Driven two-mode Jaynes–Cummings model with a Stark term and a cross-Kerr term: which of two sectors lies lower

A doublet (σz = ±1, σ₊ = σ₋† = |↑⟩⟨↓|) couples to untruncated oscillators a and b. In units of a's quantum,
H = a†a + b†b + 0.5σz + 0.5σz a†a + 0.1a†a b†b + 0.25(abσ₊ + a†b†σ₋) + (σ₊ + σ₋).
E₁ is the lowest energy among the states that H connects to |0,0,↓⟩ (no quanta in a, none in b), and E₂ the same for |0,1,↓⟩. Enclose E₂ − E₁.

Bounds are rounded outwards (lower ones down, upper ones up), and pivots are rounded down. Gaps come from the printed numbers.

First sector. abσ₊ annihilates |0,0,↓⟩, and σ₊ and a†b†σ₋ alternately generate |0,0,↓⟩, |0,0,↑⟩, |1,1,↓⟩, |1,1,↑⟩, |2,2,↓⟩, …. In this chain d(n) = ⟨n|H|n⟩ and β(n) = ⟨n−1|H|n⟩², counting sites from 0.
|j,j,↓⟩: d(2j) = j + j − 0.5 − 0.5j + 0.1j² = 0.1j² + 1.5j − 0.5, β(2j) = 0.0625j².
|j,j,↑⟩: d(2j+1) = j + j + 0.5 + 0.5j + 0.1j² = 0.1j² + 2.5j + 0.5, β(2j+1) = 1.
Thus d = −0.5, 0.5, 1.1, 3.1, 2.9, 5.9, 4.9, 8.9, … and β = 0, 1, 0.0625, 1, 0.25, 1, 0.5625, 1, ….

Second sector. abσ₊ annihilates |0,1,↓⟩, and σ₊ and a†b†σ₋ alternately generate |0,1,↓⟩, |0,1,↑⟩, |1,2,↓⟩, |1,2,↑⟩, |2,3,↓⟩, ….
|j,j+1,↓⟩: d(2j) = j + (j+1) − 0.5 − 0.5j + 0.1j(j+1) = 0.1j² + 1.6j + 0.5, β(2j) = 0.0625j(j+1).
|j,j+1,↑⟩: d(2j+1) = j + (j+1) + 0.5 + 0.5j + 0.1j(j+1) = 0.1j² + 2.6j + 1.5, β(2j+1) = 1.
Thus d = 0.5, 1.5, 2.2, 4.2, 4.1, 7.1, 6.2, 10.2, … and β = 0, 1, 0.125, 1, 0.375, 1, 0.75, 1, ….

In the first sector, ψ = (50, −31, 4, −1) has Σψ² = 3478 and Σdψ² = −1250 + 480.5 + 17.6 + 3.1 = −748.8, and the links subtract 2(1550√1 + 124√0.0625 + 4√1) ≥ 3170, so ⟨H⟩ ≤ (−748.8 − 3170)/3478 ≤ −1.126. For any weight q > 0, a link can lower the energy by at most qψ(n)² + (β/q)ψ(n−1)², by a completed square. So H ≥ diag R, with R(n) = d(n) − q(n) − β(n+1)/q(n+1) and q(0) = 0. In the second sector, q(2j) = j+1 and q(2j+1) = 4 give, for n ≥ 1,
R(2j) = 0.1j² + 1.6j + 0.5 − (j+1) − 0.25 = 0.1j² + 0.6j − 0.75,
R(2j+1) = 0.1j² + 2.6j + 1.5 − 4 − 0.0625(j+1) = 0.1j² + 2.5375j − 2.5625.
Beyond site 3, R(n) ≥ R(4) = 0.85 ≥ x = −0.136, so there the pivots of H − x, eliminated inwards by p(n) = d(n) − x − β(n+1)/p(n+1), are at least q(n). From q(4) = 3, rounding down:
p(3): 4.336 − 0.375/3 → 4.211
p(2): 2.336 − 1/4.211 → 2.098
p(1): 1.636 − 0.125/2.098 → 1.576
p(0): 0.636 − 1/1.576 → 0.001
All are positive, so E₂ ≥ −0.136 > −1.126 ≥ E₁.

Conversely, for E₂, ψ = (50, −32, 5, −1) has Σψ² = 3550 and Σdψ² = 1250 + 1536 + 55 + 4.2 = 2845.2, and the links subtract 2(1600√1 + 160√0.125 + 5√1) ≥ 3323.1, so ⟨H⟩ ≤ (2845.2 − 3323.1)/3550 ≤ −0.134. For E₁, q(2j) = 1.25j and q(2j+1) = 4 give
R(2j) = 0.1j² + 1.5j − 0.5 − 1.25j − 0.25 = 0.1j² + 0.25j − 0.75,
R(2j+1) = 0.1j² + 2.5j + 0.5 − 4 − 0.05(j+1) = 0.1j² + 2.45j − 3.55.
Beyond site 3, R(n) ≥ R(4) = 0.15 ≥ x = −1.128, and from q(4) = 2.5:
p(3): 4.228 − 0.25/2.5 → 4.128
p(2): 2.228 − 1/4.128 → 1.985
p(1): 1.628 − 0.0625/1.985 → 1.596
p(0): 0.628 − 1/1.596 → 0.001
Hence 0.99 ≤ E₂ − E₁ ≤ −0.134 + 1.128 = 0.994.

With more digits, and the two gaps' sum relative to the splitting of about 0.992:
last site kept | E₁ | E₂ | both gaps/splitting | decided | time
1 | [−1.133, −1.118] | [−0.136, −0.118] | 0.033 | yes | 6 ms
2 | [−1.12687, −1.12586] | [−0.1350, −0.1331] | 0.0029 | yes | 5 ms
3 | [−1.126828, −1.126802] | [−0.134829, −0.134773] | 8.3e-5 | yes | 6 ms
So 0.991973 ≤ E₂ − E₁ ≤ 0.992055 from the last row, against 1 without the coupling. The last row's upper states have ⟨a†a⟩ ≈ 0.00468, ⟨b†b⟩ ≈ 0.00468 and ⟨σz⟩ ≈ −0.438, against ⟨a†a⟩ ≈ 0.00847, ⟨b†b⟩ ≈ 1.01 and ⟨σz⟩ ≈ −0.430 (uncertified).

With the couplings scaled by λ:
λ | E₂ − E₁
0.25 | [0.999, 1.000]
0.5 | [0.998, 0.999]
0.75 | [0.996, 0.997]
1 | [0.991, 0.993]
1.25 | [0.986, 0.987]
1.5 | [0.979, 0.980]
2 | [0.963, 0.964]